Quenched free energy of a disordered directed polymer on three lanes

A directed path runs along three lanes, and at each step stays, with weight x, or moves to an adjacent lane. It then gains the weight u, v or w of the lane it is in. Steps are independently of type A with (v, w) = (2, 1) or B with (v, w) = (1, 2), equally likely, and x = 2 and u = 1 throughout. Bound γ = lim ⟨ln Z⟩/N = −βf per step.

Bounds are rounded outwards (lower ones down, upper ones up), and the gaps between them come from the printed numbers.

The state is the lane. From the old state (row) to the new (column), the transfer matrices are A = [2 2 0; 1 4 1; 0 2 2] and B = [2 1 0; 1 2 2; 0 1 4].

By Jensen, averaging Z itself bounds γ from above: (1/2)A + (1/2)B = [4 3 0; 2 6 3; 0 3 6]/2 has the characteristic polynomial 4λ³ − 32λ² + 69λ − 36 and top eigenvalue 4.7924, so γ ≤ 1.5671. Multiplying each type's matrix by some c > 0 only adds ⟨ln c⟩ to γ, but can improve this annealed bound (Morita). Annealing shifts the types' frequencies to 0.526 and 0.474, and c = (9, 10) counters that. It gives [38 28 0; 19 56 29; 0 28 58]/2, with eigenvalue 45.4082, and subtracting (1/2) ln 9 + (1/2) ln 10 leaves γ ≤ 1.5658. Such weights on runs of 2, 3 and 4 steps give 1.565350, 1.565292 and 1.5652798. From below, ln Z is convex in the entries' logarithms, so each entry may be replaced by its geometric mean: [2 1.4142 0; 1 2.8284 1.4142; 0 1.4142 2.8284] has eigenvalue 4.5472, and γ ≥ 1.5145.

End the product of matrices with the column e = (1, 2, 1), which doesn't change γ. A step M after the k steps W multiplies Z by a weighted mean of the ratios of WMe's components to We's, whatever came earlier. So the mean logarithms of the least and greatest ratio bound γ.
k = 0: Ae = (6, 10, 6): 5 to 6; Be = (4, 7, 6): 7/2 to 6. So (1/2) ln 5 + (1/2) ln(7/2) ≤ γ ≤ ln 6, or 1.431 ≤ γ ≤ 1.792.
k = 1: AAe = (32, 52, 32): 26/5 to 16/3; ABe = (22, 38, 26): 11/3 to 13/3; BAe = (22, 38, 34): 38/7 to 17/3; BBe = (15, 30, 31): 15/4 to 31/6. So (1/4) ln(26/5) + (1/4) ln(11/3) + (1/4) ln(38/7) + (1/4) ln(15/4) ≤ γ ≤ (1/4) ln(16/3) + (1/4) ln(13/3) + (1/4) ln(17/3) + (1/4) ln(31/6), or 1.490 ≤ γ ≤ 1.630.
k = 2: AAAe = (168, 272, 168): 68/13 to 21/4; AABe = (120, 200, 128): 15/4 to 4; ABAe = (120, 208, 144): 60/11 to 72/13; ABBe = (90, 166, 122): 45/11 to 61/13; BAAe = (116, 200, 180): 100/19 to 90/17; BABe = (82, 150, 142): 41/11 to 71/17; BBAe = (82, 166, 174): 82/15 to 174/31; BBBe = (60, 137, 154): 4 to 154/31. So 1.517 ≤ γ ≤ 1.591.
k = 3: AAAAe = (880, 1424, 880): 89/17 to 110/21; AAABe = (640, 1048, 656): 80/21 to 82/21; AABAe = (656, 1096, 704): 82/15 to 11/2; AABBe = (512, 876, 576): 64/15 to 9/2; ABAAe = (632, 1096, 760): 79/15 to 95/18; ABABe = (464, 824, 584): 58/15 to 73/18; ABBAe = (496, 920, 680): 248/45 to 340/61; ABBBe = (394, 762, 582): 197/45 to 291/61; BAAAe = (608, 1048, 944): 131/25 to 236/45; BAABe = (440, 776, 712): 110/29 to 178/45; BABAe = (448, 824, 784): 224/41 to 392/71; BABBe = (346, 666, 654): 173/41 to 327/71; BBAAe = (432, 876, 920): 216/41 to 460/87; BBABe = (314, 666, 718): 157/41 to 359/87; BBBAe = (330, 762, 862): 11/2 to 431/77; BBBBe = (257, 642, 753): 257/60 to 753/154. So 1.539 ≤ γ ≤ 1.577.

Gaps are relative to the plain annealed bound's excess over the last row's midpoint, 0.0018.
k | sequences | γ ≥ | γ ≤ | gap | time
3 | 16 | 1.539 | 1.577 | 2111% | <0.01 s
4 | 32 | 1.552 | 1.571 | 1056% | <0.01 s
5 | 64 | 1.5586 | 1.5681 | 528% | <0.01 s
6 | 128 | 1.5619 | 1.5667 | 267% | <0.01 s
7 | 256 | 1.5636 | 1.5660 | 133% | <0.01 s
8 | 512 | 1.5644 | 1.5657 | 72% | <0.01 s
10 | 2,048 | 1.56508 | 1.56536 | 16% | 0.02 s
12 | 8,192 | 1.565228 | 1.565296 | 3.8% | 0.06 s
14 | 32,768 | 1.565264 | 1.565281 | 0.94% | 0.2 s
16 | 131,072 | 1.5652733 | 1.5652774 | 0.23% | 0.8 s
18 | 524,288 | 1.56527551 | 1.56527648 | 0.054% | 3 s

The periodic chain AB = [6 6 4; 6 10 12; 2 6 12] grows at 1.5440 per step, below γ. Long pure stretches, with eigenvalues 3 + √5 and 4.8136, give 1.6135, above γ.